Moment hierarchy for the spin-1/2 Heisenberg model on the anisotropic J₁–J₂ square lattice, J = (0.4, 1, 0.3)

Spins 1/2 sit on the infinite anisotropic J₁–J₂ square lattice (chains coupled by rungs and diagonals). Its 2D cell has one site (A), and A(1,0) is A shifted by (1,0) cells. Each cell's four bonds form three symmetry classes:
class 1, J₁ = 0.4: A–A(1,0) (making chains)
class 2, J₂ = 1: A–A(0,1) (making chains)
class 3, J₃ = 0.3: A–A(1,1), A–A(1,−1) (second neighbours, making separate nets)
H = Σ J Sᵢ·Sⱼ counts each bond once, with ħ = 1. Bound the ground-state energy per site, e.

Bounds and proved ranges are rounded outwards (lower ends down, upper ends up), and a tiny safety margin can shift even round values. Gaps and percentages come from the printed numbers.

Let c₁, c₂, c₃ be the means of ⟨S·S⟩ over each class. Then e = 0.4 c₁ + c₂ + 0.6 c₃. Squares give a first bound. Their four-spin terms cancel by S×S = iS, and an unbonded pair is given its extreme S·S.
Let S be A's spin, and L₁ the sum over A(1,0), A(−1,0), L₂ the sum over A(0,1), A(0,−1) and L₃ the sum over A(1,1), A(−1,−1), A(1,−1), A(−1,1). For U = −2.09 S − 0.12 L₁ − 0.5 L₂ − 0.09 L₃ + iS×(0.24 L₁ + L₂ + 0.19 L₃) and V = 1.04 + S·(0.24 L₁ + L₂ + 0.19 L₃),
  0 ≤ U†·U + V² = 4.357675 + 1.8888 S·L₁ + 6.35 S·L₂ + 1.4953 S·L₃ + 0.0576 L₁² + 0.48 L₁·L₂ + 0.09 L₁·L₃ + L₂² + 0.375 L₂·L₃ + 0.035175 L₃².
On average S·L₁ = 2c₁, S·L₂ = 2c₂, S·L₃ = 4c₃, L₁² ≤ 2, L₁·L₂ = 4c₃, L₁·L₃ ≤ 1 + 4c₂, L₂² ≤ 2, L₂·L₃ ≤ 1 + 4c₁ and L₃² ≤ 6, so 5.2776 c₁ + 13.06 c₂ + 7.9012 c₃ ≥ −7.148925.
Multiplying by 0.07594 gives e ≥ −0.54289 + R, with the remainder R = −0.00079 c₁ + 0.00823 c₂ − 0.00002 c₃ (rounded away from zero). Since c₁ ≤ 1/4, c₂ ≥ −3/4 and c₃ ≤ 1/4, R ≥ −0.00638. So e ≥ −0.5493.

Any state bounds e from above. These repeat a unit along the given cell vectors, perhaps with commuting or disjoint gates on top, so that interval arithmetic can evaluate them on the infinite lattice.
optimized unit | repeated by | e ≤
two unentangled spins | (1,0) (0,2) | −0.3 + 10⁻⁶
two spins with 8 commuting gates exp(−iθSᶻSᶻ), one a bond, in local axes | (1,0) (0,2) | −0.4346
one 16-site cluster | (4,0) (1,4) | −0.4292
one 16-site cluster joined by three 4-site gates | (3,2) (2,−4) | −0.4535

The matrix ⟨P†Q⟩ over any list of operators is positive semidefinite in every state. A ground state averaged over symmetries keeps its energy, so entries can be equated under translations and 4 point operations, and many vanish or coincide by spin symmetries and time reversal. Optimizing over the remaining entries, or moments, is a semidefinite program, whose dual certificate is verified in interval arithmetic. The list is centred on A, with 1 included, and reach is the sum of an operator's sites' distances from the centre, in bonds. For example, with A, A(1,0), A(0,1) as sites 0 to 2, the matrix's real part, summed over components, includes
P \ Q | S₀ | S₁ | S₂ | iS₀×S₁ | iS₀×S₂
S₀ | 3/4 | c₁ | c₂ | −c₁ | −c₂
S₁ | c₁ | 3/4 | c₃ | c₁ | 0
S₂ | c₂ | c₃ | 3/4 | 0 | c₂
iS₀×S₁ | −c₁ | c₁ | 0 | 3/8 − (1/2)c₁ | (1/2)c₃
iS₀×S₂ | −c₂ | 0 | c₂ | (1/2)c₃ | 3/8 − (1/2)c₂

rung | operators added (how many) | moments | e ≥ | relative gap to −0.4535 | uncertified c₁, c₂, c₃ | seconds
1 | Sᵢ to reach 1 (9) | 8 | −0.9001 | 98% | 0.75, −0.75, −0.75 | <0.1
2 | Sᵢ to reach 3 (49) | 48 | −0.9001 | 98% | 0.75, −0.75, −0.75 | <0.1
3 | Sᵢ·Sⱼ on bonds to reach 4 (72) | 188 | −0.5950 | 31% | 0.10, −0.56, −0.13 | 0.1
4 | Sᵢ×Sⱼ on bonds to reach 4 (72) | 453 | −0.4959 | 9.3% | 0.12, −0.46, −0.14 | 0.5
5 | rank-2 SᵢSⱼ on bonds to reach 4 (72) | 453 | −0.4959 | 9.3% | 0.12, −0.46, −0.14 | 0.6
6 | products of spins two steps apart to reach 2 (96) | 1046 | −0.4912 | 8.3% | 0.11, −0.46, −0.14 | 1
7 | three-spin products to reach 2 (112) | 1249 | −0.4863 | 7.2% | 0.12, −0.45, −0.13 | 2
8 | Sᵢ to reach 5 (121); Sᵢ·Sⱼ on bonds to reach 6 (156); Sᵢ×Sⱼ on bonds to reach 7 (236); rank-2 SᵢSⱼ on bonds to reach 6 (156) | 4481 | −0.4785 | 5.5% | 0.13, −0.44, −0.15 | 47
Rank 2 is the symmetric traceless part of the tensor product, and pairs two steps apart get all three products. Three-spin products live on connected triples, as Sᵢ(Sⱼ·Sₖ) and Sᵢ·(Sⱼ×Sₖ). The levels of a two-arm star require 2c₂ ≥ −1, but rungs 1, 2 and 3 have −1.50, −1.50 and −1.12. Rung 4 has −0.92.

Starting from rung 7's −0.4863, each group of operators is either dropped or extended by one shell, and the extensions' gains were used to choose rung 8:
operators | e ≥ if dropped | next reach (how many) | moments | e ≥ if extended
Sᵢ | −0.4992 | 4 (81) | 1779 | −0.4833
Sᵢ·Sⱼ on bonds | −0.4866 | 5 (128) | 1532 | −0.4858
Sᵢ×Sⱼ on bonds | −0.4950 | 5 (128) | 1813 | −0.4810
rank-2 SᵢSⱼ on bonds | −0.4863 | 5 (128) | 2096 | −0.4863
products of spins two steps apart | −0.4890 | 3 (216) | 1763 | −0.4859
three-spin products | −0.4912 | 3 (320) | 2858 | −0.4822
Dropping Sᵢ costs most, 0.0129 or 39% of that rung's gap. Of the extensions that were run, that of Sᵢ×Sⱼ on bonds gains most, 0.0053 or 16% of that rung's gap. Adding Sᵢ·Sⱼ on bonds gained 0.3051 at first, but only 0.0003 of that is lost by dropping them now.

Rung 8 raises the −0.5493 worked out above to −0.4785, with a separate certificate that isn't printed. So −0.4785 ≤ e ≤ −0.4535, which is 0.1535 to 0.1785 below the unentangled state's −0.3. Diagonalizing 18 sites with periods (4,−2) (1,4) gives an uncertified −0.4854, which the lower bound rules out for the infinite lattice. Minimizing and maximizing a mean under rung 7 and e ≤ −0.4535 bounds it too.
symmetry-averaged mean | rung 8, uncertified | best trial state | proved range
c₁ | 0.131 | 0.137 | −0.128 to 0.224
c₂ | −0.442 | −0.422 | −0.468 to −0.374
c₃ | −0.148 | −0.144 | −0.268 to 0.080
S·S on A–A(2,0) (2 steps) | 0.092 | not run | −0.207 to 0.213
S·S on A–A(0,2) (2 steps) | 0.203 | not run | ≥ 0.095
S·S on A–A(3,0) (3 steps) | 0.083 | not run | ≥ −0.339
S·S on A–A(0,3) (3 steps) | −0.186 | not run | not run
S·S on A–A(4,0) (4 steps) | 0.086 | not run | not run

At other values of J₃, rung 7 and a state with commuting gates, its repeating unit and angles chosen afresh for each row, give these bounds, beside the rung's uncertified means:
J₃ | e ≥ | e ≤ | relative gap | c₁ | c₂ | c₃ | S·S on A–A(2,0)
−0.3 | −0.6316 | −0.5957 | 6.0% | −0.27 | −0.40 | 0.21 | 0.18
−0.1 | −0.5525 | −0.5128 | 7.7% | −0.24 | −0.42 | 0.18 | 0.15
0.1 | −0.4882 | −0.4388 | 11% | −0.17 | −0.45 | 0.13 | 0.09
0.5 | −0.5633 | −0.5157 | 9.2% | 0.20 | −0.41 | −0.24 | 0.15
0.7 | −0.6693 | −0.6185 | 8.2% | 0.22 | −0.36 | −0.29 | 0.19
1.1 | −0.9139 | −0.8514 | 7.3% | 0.22 | −0.30 | −0.32 | 0.21